N-representability conditions along a potential curve: starting from 8 electrons in 7 orbitals of the molecule C=C=C(C)S

We compare three geometries.
A. The molecule C₄H₆S (SMILES C=C=C(C)S, with its heavy atoms numbered from the left). Its heavy atoms lie in the xy plane. Bond lengths in Å: C1–C2, C2–C3 1.30; C3–C4 1.50.
B. The molecule C₄H₆S, with its C3–C4 bond stretched from 1.50 to 2.10 Å. Its heavy atoms lie in the xy plane. Bond lengths in Å: C1–C2, C2–C3 1.30.
C. The molecule C₄H₆S, with its C3–C4 bond stretched from 1.50 to 3.05 Å. Its heavy atoms lie in the xy plane. Bond lengths in Å: C1–C2, C2–C3 1.30.

We keep 8 electrons in 7 atom-centred combinations of RHF/6-31G orbitals, and freeze the other 38. They are 1 = sp(C2→C3), 2 = sp(C3→C2), 3 = sp(C3→C4), 4 = sp(C4→C3), 5 = pz(S), 6 = p(C1), 7 = p(C2). At C, 4 = p(C4→C3).

H = Σ h_pq E_pq + ½ Σ (pq|rs)(E_pq E_rs − δ_qr E_ps), where E_pq = a_p†a_q + b_p†b_q, and a and b annihilate up and down electrons. Our bounds are for this finite model, defined by these rounded integrals, with h_pq = h_qp, (pq|rs) = (qp|rs) = (rs|pq) and all others zero. Repulsion integrals under 8 were replaced by their mean field. All energies are in millihartree. H leaves out the nuclear repulsion and the frozen electrons' energy, which change with the geometry, so only the gaps can be compared between geometries. Each integral is given at A/B/C.
h11 = −2968/−2902/−2845, h22 = −3076/−2945/−2870, h33 = −3003/−2792/−2619, h44 = −2322/−1923/−1532, h55 = −2088/−2058/−2035, h66 = −1855/−1833/−1803, h77 = −2653/−2614/−2567, h12 = −687/−699/−697, h13 = −6/26/34, h14 = −92/−38/−14, h16 = 7/5/6, h17 = −10/−2/5, h23 = −46/−50/−66, h24 = −60/−13/1, h26 = 4/4/2, h27 = 0/−1/−5, h34 = −476/−164/−30, h36 = 30/19/8, h37 = −104/−109/−106, h46 = −4/−1/12, h47 = 19/16/15, h67 = −116/−117/−117
(11|11) = 868/866/863, (11|22) = 574/573/571, (11|33) = 415/393/373, (11|44) = 266/214/164, (11|55) = 209/209/210, (11|66) = 300/299/298, (11|77) = 647/647/645, (22|22) = 867/862/859, (22|33) = 667/610/566, (22|44) = 366/273/198, (22|55) = 251/250/250, (22|66) = 223/223/223, (22|77) = 419/420/419, (33|33) = 831/723/656, (33|44) = 500/363/249, (33|55) = 252/246/239, (33|66) = 190/185/180, (33|77) = 325/312/300, (44|44) = 782/655/566, (44|55) = 198/171/143, (44|66) = 152/134/114, (44|77) = 230/190/151, (55|55) = 462/462/463, (55|66) = 138/138/138, (55|77) = 193/193/194, (66|66) = 601/601/598, (66|77) = 339/338/337, (77|77) = 637/638/636
(12|12) = 15/14/14, (13|13) = 13/14/14, (17|17) = 89/88/88, (23|23) = 61/54/45, (34|34) = 14/9/0
(11|12) = 15/13/14, (11|13) = −49/−57/−63, (11|14) = 0/−9/−12, (11|23) = 0/0/8, (11|24) = 20/10/0, (11|34) = 0/−8/−11, (11|67) = −25/−25/−25, (22|12) = 9/12/13, (22|13) = 0/0/−12, (22|23) = 0/0/11, (22|24) = 31/14/9, (22|34) = −12/−21/−24, (22|36) = 0/10/13, (22|46) = 0/0/−8, (22|67) = −13/−13/−14, (33|12) = −20/−14/−14, (33|13) = 40/33/30, (33|17) = 9/9/12, (33|23) = 14/21/20, (33|34) = 18/0/−10, (33|36) = 0/0/9, (33|37) = −16/−11/−9, (33|67) = −9/−8/−8, (44|12) = −8/0/0, (44|13) = 24/18/11, (44|17) = 14/11/0, (44|23) = 13/10/0, (44|24) = −30/−10/0, (44|34) = 14/0/−11, (44|37) = −8/0/0, (55|17) = −11/−11/−11, (55|23) = −18/−18/−16, (66|13) = −13/−14/−16, (66|67) = −13/−12/−12, (77|13) = −35/−40/−44, (77|14) = 0/0/−8, (77|23) = 9/0/9, (77|24) = 14/0/0, (77|67) = −14/−13/−13
(16|17) = −10/−10/−10, (17|23) = 19/18/16, (17|37) = −8/−9/−9

We want one set of conditions that bounds the energy E of the lowest singlet well at all three geometries. Which are needed where? The variational 2-RDM (two-electron reduced density matrix) lower bound, or bootstrap, is a semidefinite program. Its unknowns are the one- and two-body moments (expectation values), and it minimizes ⟨H⟩ under conditions that the true state meets. The moments that it finds, the minimizer, need not be those of any state. They can be taken real, and averaged over spin rotations and the changes of orbitals' signs that leave H unchanged. We start with the sum rules ⟨N⟩ = 8, ⟨E_pq N⟩ = 8⟨E_pq⟩ and ⟨S²⟩ = 0, and with ⟨O†O⟩ ≥ 0 for every O that removes two electrons (the P condition), adds two (Q) or moves one (G). At each step we try further conditions, going on to larger ones, up to a limit, if none gains much. We shortlist them by their results, and from that list keep the cheapest that lowers the largest gap at least nine tenths as much as the best.

For orbital 1, say, α1 = a1†a1, β1 = b1†b1, α1′ = 1 − α1, n1 = E11, m1 = 2 − n1, q1 = n1 − 1, S1 is its spin, and s1 projects on single occupation. Numbers are computed in floating point unless they are called proved. Proved bounds are rounded outwards. Unproved energies and gains can be off by 1 in their last digit, as we round them so that they add up. Working uses the printed numbers, an expectation value given without working uses the unrounded moments, and a 0 may be a small number rounded.

The upper bounds come from trial states. Their main configurations are given as the number of electrons in each orbital, with their weights rounded down.
At A, the lowest singlet eigenvector is at −13878.622, with 1111211 21.3%, 2011211 8.9%, 1120211 8.4%, 0211211 8.3%, 1102211 7.0%, 1111220 5.5%.
At B, the lowest singlet eigenvector is at −12917.715, with 1111211 24.4%, 2011211 10.2%, 0211211 9.5%, 1120211 7.2%, 1111220 5.8%, 1111202 4.9%.
At C, the lowest singlet eigenvector is at −12361.786, with 1111211 29.2%, 2011211 11.9%, 0211211 11.7%, 1111202 6.1%, 1111220 6.1%, 1120211 4.0%.

Step 1. P, Q and G leave gaps of 3.476, 5.439 and 7.311.

We look at A. We show a few of the moments, rounded, in units of 10⁻⁴. We mostly pick ones that differ a lot from the trial state's, or that a test below depends on.
moment | meaning | trial state | minimizer
S1·S2 | spin correlation of sp(C2→C3) and sp(C3→C2) | −4115 | −4174
S2·S6 | spin correlation of sp(C3→C2) and p(C1) | 155 | 205
S3·S6 | spin correlation of sp(C3→C4) and p(C1) | 57 | 121
S4·S6 | spin correlation of sp(C4→C3) and p(C1) | −177 | −253
S4·S7 | spin correlation of sp(C4→C3) and p(C2) | 77 | 142
E73 | an electron from sp(C3→C4) to p(C2) | 1531 | 1594
E32² | a pair from sp(C3→C2) to sp(C3→C4) | −36 | −87
Against the trial state, the minimizer changes the terms of H that move no electrons by −5.75. Among the others, it saves most on moving an electron from sp(C3→C4) to p(C2) (−1.55).

To find the numbered tests, we scan thousands of simple inequalities at the minimizer, and pick a few that it breaks, favouring short ones with a large estimated gain. For contrast, we sometimes add one that it meets.

Erdahl's T2 condition is ⟨O†O + OO†⟩ ≥ 0 for any sum O of products of a creator followed by two annihilators. The three-body terms cancel.
(1) This tests the amplitude for moving an electron from sp(C2→C3) to sp(C3→C4) with the T2 operators u = b2†a1a2, v = b2†a2a3 and w = b6†a1a6, writing (u,v) for ⟨u†v + vu†⟩.
(u,u) = ⟨α1α2β2′ + α1′α2′β2⟩ = ⟨β2 + α1α2 − α1β2 − α2β2⟩ = 4900 + 5 − 2788 − 2109 = 8
(v,v) = ⟨α2β2′α3 + α2′β2α3′⟩ = ⟨β2 − α2β2 + α2α3 − β2α3⟩ = 4900 − 2109 + 2522 − 2462 = 2851
(w,w) = ⟨α1α6β6′ + α1′α6′β6⟩ = ⟨β6 + α1α6 − α1β6 − α6β6⟩ = 5242 + 2634 − 2774 − 1805 = 3297
(u,v) = ⟨−a3†a1α2 + a3†a1β2⟩ = −103 + (−30) = −133
(u,w) = ⟨−a2†b6†b2a6⟩ = 137
(v,w) = 0
For O = 20u + v − w, (O,O) = 400(8) + 2851 + 3297 + 40(−133) − 40(137) − 2(0) = −1452, which is impossible. The trial state gives 2223. Mixing in 1452/3675 ≈ 40% of the trial state would repair it, so alone it can close at most that much of the gap.

We look at B. The unit is now 10⁻⁵.
moment | meaning | trial state | minimizer
S1·S2 | spin correlation of sp(C2→C3) and sp(C3→C2) | −41112 | −41635
S2·S7 | spin correlation of sp(C3→C2) and p(C2) | −1513 | −2319
S3·S7 | spin correlation of sp(C3→C4) and p(C2) | −4780 | −6400
S4·S6 | spin correlation of sp(C4→C3) and p(C1) | −6292 | −7967
E73 | an electron from sp(C3→C4) to p(C2) | 25107 | 26637
Against the trial state, the minimizer changes the terms of H that move no electrons by −8.77. Among the others, it saves most on moving an electron from sp(C3→C4) to p(C2) (−3.61).

(2) This tests the spins and occupations of sp(C2→C3), sp(C3→C2) and p(C2) with the T2 operators u = b2†a1a2 and v = b7†a1a7.
(u,u) = ⟨α1α2β2′ + α1′α2′β2⟩ = ⟨β2 + α1α2 − α1β2 − α2β2⟩ = 48835 + 17 − 27774 − 21057 = 21
(v,v) = ⟨α1α7β7′ + α1′α7′β7⟩ = ⟨β7 + α1α7 − α1β7 − α7β7⟩ = 48275 + 24774 − 23244 − 14771 = 35034
(u,v) = ⟨−a2†b7†b2a7⟩ = −1546
For O = 20u + v, (O,O) = 400(21) + 35034 + 40(−1546) = −18406, which is impossible. The trial state gives 24098.

(3) The spin of sp(C2→C3) can couple to sp(C3→C2) only while that holds one electron, and S1·S2 is −¾ in a singlet and ¼ in a triplet. So S1·S2 ≥ −¾ s2.
⟨¾ s2 + S1·S2⟩ = ¾(55556) + (−41635) = 32, so it holds. The trial state gives 113.

We look at C. The unit is now 10⁻⁴.
moment | meaning | trial state | minimizer
S1·S7 | spin correlation of sp(C2→C3) and p(C2) | 139 | 250
S2·S7 | spin correlation of sp(C3→C2) and p(C2) | −148 | −257
E73 | an electron from sp(C3→C4) to p(C2) | 3608 | 3747
E74m4 | an electron from p(C4→C3) to p(C2), times holes in p(C4→C3) | −348 | −391
E34E73 | electrons from p(C4→C3) to sp(C3→C4) and from sp(C3→C4) to p(C2) | 2446 | 2705
Against the trial state, the minimizer changes the terms of H that move no electrons by −10.49. Among the others, it saves most on moving an electron from sp(C3→C4) to p(C2) (−3.19).

(4) This tests the amplitude for moving an electron from p(C4→C3) to p(C2) with the T2 operators u = b4†a3a4, v = b4†a3a7 and w = b7†a3a7.
(u,u) = ⟨α3α4β4′ + α3′α4′β4⟩ = ⟨β4 + α3α4 − α3β4 − α4β4⟩ = 655
(v,v) = ⟨α3β4′α7 + α3′β4α7′⟩ = ⟨β4 − α3β4 + α3α7 − β4α7⟩ = 647
(w,w) = ⟨α3α7β7′ + α3′α7′β7⟩ = ⟨β7 + α3α7 − α3β7 − α7β7⟩ = 2465
(u,v) = ⟨a7†a4α3 − a7†a4β4⟩ = −657
(u,w) = ⟨−a4†b7†b4a7⟩ = 513
(v,w) = ⟨b7†b4 − b7†b4α3 − b7†b4α7⟩ = −199
For O = 7u + 7v − w, (O,O) = 49(655) + 49(647) + 2465 + 98(−657) − 14(513) − 14(−199) = −2519, which is impossible. The trial state gives 3449.

T1 is like T2, but for products of three annihilators. Braces limit O to some orbitals. Three sets in braces give the orbitals for each of O's three factors. Doublet or quartet limits O to that spin. We can ask that a few orbitals have a positive reduced density matrix, with only the electron numbers and spins that the other orbitals can complete. Its higher moments are new unknowns, shared with any other condition on those orbitals.
A condition's cost is its number of Lagrange multipliers: one for an equation or inequality, and r(r + 1)/2 for each spin block with r rows, which makes 3724 for P, Q and G. Its gain is the rise in the bound when we add it and solve again.
To search for good orbitals for a type of condition, we estimate the gains of many choices at one geometry, solve with up to three of the most promising, and list the best at that geometry. Other candidates may just take the orbitals of a numbered test. In all we solve with 20 conditions, and list 12.
condition | cost | gain at A | gain at B | gain at C | largest gap
(1) alone | 1 | 0.125 | 0.000 | 0.000 | 7.311
(4) with any coefficients | 6 | 0.000 | 0.198 | 0.190 | 7.121
T2 on {1,2} | 39 | 0.000 | 0.000 | 0.000 | 7.311
(3) for every choice of orbitals | 42 | 0.000 | 0.000 | 0.000 | 7.311
doublet T2 on {6,7}†{2}{1,2,3} | 55 | 0.467 | 0.374 | 0.120 | 7.191
doublet T2 on {3,4}†{7}{3,6,7} | 55 | 0.000 | 0.110 | 0.018 | 7.293
doublet T2 on {3,6,7}†{3,4}{3,4} | 78 | 0.000 | 0.000 | 0.084 | 7.227
density matrix of {1,2,7} | 105 | 0.316 | 0.855 | 0.563 | 6.748
T2 on {2,6}†{1,3}{2,6} | 172 | 0.238 | 0.210 | 0.013 | 7.298
doublet T1 on {3,4,6,7} | 210 | 0.239 | 1.302 | 2.160 | 5.151
(4) for every choice of orbitals | 210 | 0.000 | 0.000 | 0.167 | 7.144
T2 on {3,6,7}†{3,6}{4,6} | 276 | 0.000 | 0.446 | 0.937 | 6.374
We keep doublet T1 on {3,4,6,7}, and the gaps become 3.237, 4.137 and 5.151.

Step 2. The largest gap is at C.
moment | meaning | trial state | minimizer
S1·S2 | spin correlation of sp(C2→C3) and sp(C3→C2) | −4091 | −4146
S1·S7 | spin correlation of sp(C2→C3) and p(C2) | 139 | 255
S2·S7 | spin correlation of sp(C3→C2) and p(C2) | −148 | −260
E73 | an electron from sp(C3→C4) to p(C2) | 3608 | 3700
E71² | a pair from sp(C2→C3) to p(C2) | −70 | −203

(5) This tests the amplitude for moving two electrons from sp(C2→C3) to sp(C3→C2) and sp(C3→C4) with the T2 operators u = b2†a1a2, v = b1†a2a3 and w = b7†a1a7.
(u,u) = ⟨α1α2β2′ + α1′α2′β2⟩ = ⟨β2 + α1α2 − α1β2 − α2β2⟩ = 4904 + 4 − 2768 − 2129 = 11
(v,v) = ⟨β1′α2α3 + β1α2′α3′⟩ = ⟨β1 − β1α2 − β1α3 + α2α3⟩ = 5078 − 2768 − 2974 + 2730 = 2066
(w,w) = ⟨α1α7β7′ + α1′α7′β7⟩ = ⟨β7 + α1α7 − α1β7 − α7β7⟩ = 4812 + 2449 − 2279 − 1547 = 3435
(u,v) = ⟨a3†b2†b1a1⟩ = 100
(u,w) = ⟨−a2†b7†b2a7⟩ = −173
(v,w) = 0
For O = 20u − v + w, (O,O) = 400(11) + 2066 + 3435 − 40(100) + 40(−173) − 2(0) = −1019, which is impossible. The trial state gives 3587. So alone it can close at most 1019/4606 ≈ 22% of the gap.

We solve with 16 conditions, and list 8.
condition | cost | gain at A | gain at B | gain at C | largest gap
(5) alone | 1 | 0.000 | 0.007 | 0.025 | 5.126
(5) with any coefficients | 6 | 0.000 | 0.159 | 0.026 | 5.125
T2 on {1,2} | 39 | 0.000 | 0.000 | 0.000 | 5.151
T2 on {1,2}†{6}{3,6,7} | 65 | 0.345 | 0.295 | 0.040 | 5.111
T1 on {1,2}{1,7}{1,3,6,7} | 238 | 0.817 | 1.068 | 1.301 | 3.850
T2 on {3,4,6,7}†{2}{1,2,3} | 246 | 0.539 | 0.550 | 0.221 | 4.930
doublet T1 on {1,2}{1,7}{2,3,6,7} | 253 | 1.014 | 1.325 | 1.329 | 3.822
T2 on {2,6,7}†{2}{1,2,6,7} | 276 | 0.218 | 0.639 | 0.104 | 5.047
We keep T1 on {1,2}{1,7}{1,3,6,7}, and the gaps become 2.420, 3.069 and 3.850.

Step 3. The largest gap is at C.
moment | meaning | trial state | minimizer
S1·S6 | spin correlation of sp(C2→C3) and p(C1) | −150 | −188
S1·S7 | spin correlation of sp(C2→C3) and p(C2) | 139 | 202
S2·S7 | spin correlation of sp(C3→C2) and p(C2) | −148 | −215
E73 | an electron from sp(C3→C4) to p(C2) | 3608 | 3678
E71² | a pair from sp(C2→C3) to p(C2) | −70 | −198

T2′ extends T2 by letting each of its two squares add its own single annihilators, on any of the same orbitals, to O.
We solve with 30 conditions, and list 12.
condition | cost | gain at A | gain at B | gain at C | largest gap
T2 on {1,2} | 39 | 0.000 | 0.000 | 0.000 | 3.850
T1 on {1,3}{1,2,4}{2,3,4} | 181 | 0.069 | 0.211 | 0.170 | 3.680
T1 on {1,2,4,7} | 220 | 0.150 | 0.255 | 0.210 | 3.640
doublet T2 on {3,6,7}†{1,2}{2,4} | 231 | 0.029 | 0.000 | 0.006 | 3.844
doublet T1 on {1,3}{1,3,4}{2,4,6} | 253 | 0.028 | 0.122 | 0.127 | 3.723
T2 on {1,2,3,6,7}†{1}{2,6} | 265 | 0.004 | 0.170 | 0.110 | 3.740
density matrices of {1,2,3}, {1,2,4}, {1,2,7} and {3,4,6} | 420 | 0.393 | 0.497 | 0.562 | 3.288
T2′ on {1,2,4} | 606 | 0.016 | 0.079 | 0.019 | 3.831
quartet T2 on {1,2,3,4,6,7}†{1,6,7}{2,6,7} | 666 | 0.365 | 0.590 | 0.616 | 3.234
T1 on {1,2,3,6,7} | 875 | 0.890 | 0.872 | 1.049 | 2.801
T1 on {2,3,6}{1,2,3,6}{1,3,4,6,7} | 1411 | 1.573 | 1.618 | 1.849 | 2.001
T2′ on {1,2,3,7}†{1,2}{1,6,7} | 1695 | 0.239 | 0.420 | 0.410 | 3.440
We keep T1 on {2,3,6}{1,2,3,6}{1,3,4,6,7}, and the gaps become 0.847, 1.451 and 2.001.

Step 4. The largest gap is at C.
moment | meaning | trial state | minimizer
S1·S7 | spin correlation of sp(C2→C3) and p(C2) | 139 | 168
S2·S4 | spin correlation of sp(C3→C2) and p(C4→C3) | −92 | −70
S2·S7 | spin correlation of sp(C3→C2) and p(C2) | −148 | −181
E31 | an electron from sp(C2→C3) to sp(C3→C4) | 430 | 436
E73 | an electron from sp(C3→C4) to p(C2) | 3608 | 3650

We solve with 21 conditions, and list 7.
condition | cost | gain at A | gain at B | gain at C | largest gap
T2 on {1,2,3} | 423 | 0.000 | 0.000 | 0.000 | 2.001
T1 on {1,2,3,4,7} | 875 | 0.120 | 0.146 | 0.136 | 1.865
doublet T1 on {3,4,6,7}{3,4,6,7}{1,2,4,6,7} | 1378 | 0.119 | 0.181 | 0.254 | 1.747
doublet T2 on {1,2,3,7}†{2,3,4}{3,4,7} | 1596 | 0.030 | 0.031 | 0.000 | 2.001
T1 on {1,2,3,4,6,7} | 2695 | 0.463 | 0.607 | 0.742 | 1.259
T2′ on {1,2,3,7} | 2928 | 0.090 | 0.188 | 0.140 | 1.861
T2 on {1,2,3,4,7}†{3,4,6,7}{3,4,6,7} | 3705 | 0.014 | 0.125 | 0.151 | 1.850
We keep T1 on {1,2,3,4,6,7}, and the gaps become 0.384, 0.844 and 1.259.

Step 5. The largest gap is at C.
moment | meaning | trial state | minimizer
q3q6 | excess electrons in sp(C3→C4) times excess electrons in p(C1) | −72 | −36
S1·S7 | spin correlation of sp(C2→C3) and p(C2) | 139 | 159
S2·S7 | spin correlation of sp(C3→C2) and p(C2) | −148 | −170
E31 | an electron from sp(C2→C3) to sp(C3→C4) | 430 | 429
E73 | an electron from sp(C3→C4) to p(C2) | 3608 | 3630

We solve with 12 conditions, and list 8.
condition | cost | gain at A | gain at B | gain at C | largest gap
T2 on {1,2,3} | 423 | 0.000 | 0.000 | 0.000 | 1.259
T2 on {2,3,4,6,7}†{4,6,7}{3,4,6,7} | 3315 | 0.000 | 0.000 | 0.007 | 1.252
T2 on {1,3,4,6,7}†{3,4,6,7}{3,4,6,7} | 3705 | 0.001 | 0.001 | 0.011 | 1.248
doublet T2 on {1,2,3,4,6,7}†{3,4,6}{3,4,6,7} | 4095 | 0.006 | 0.039 | 0.017 | 1.242
doublet T2 on {1,2,3,4,6,7}†{4,6,7}{3,4,6,7} | 4095 | 0.001 | 0.029 | 0.019 | 1.240
all of T1 | 6958 | 0.000 | 0.000 | 0.000 | 1.259
T2′ on {2,3,4,6,7}†{2,3,4,6}{2,3,4,6,7} | 9790 | 0.133 | 0.259 | 0.396 | 0.863
T2′ on {1,3,4,6,7} | 10455 | 0.140 | 0.267 | 0.405 | 0.854
We keep T2′ on {2,3,4,6,7}†{2,3,4,6}{2,3,4,6,7}, and the gaps become 0.251, 0.585 and 0.863.

The non-parallelity error, the largest gap less the smallest, has gone from 3.835 to 0.612. For comparison, P, Q and G would leave 0.384, 0.844 and 1.259 with all of T1 at a cost of 6958, or 0.025, 0.088 and 0.168 with all of T2′ at a cost of 74781.

For the conditions that we kept, the Lagrange multipliers write H as a constant plus terms with nonnegative expectation values (a sum-of-squares certificate, too long to print). Rounding them and the trial states, checking in exact arithmetic and rounding the result outwards proves −13878.874 ≤ E(A) ≤ −13878.622, −12918.300 ≤ E(B) ≤ −12917.715 and −12362.649 ≤ E(C) ≤ −12361.786.
Evaluating the certificate in the trial state shows where the remaining gap at C is, rounded so as to add up: 0.030 in P, 0.043 in Q, 0.201 in G, 0.391 in T1 on {1,2,3,4,6,7} and 0.198 in T2′ on {2,3,4,6,7}†{2,3,4,6}{2,3,4,6,7}. The other conditions have under 0.001 each.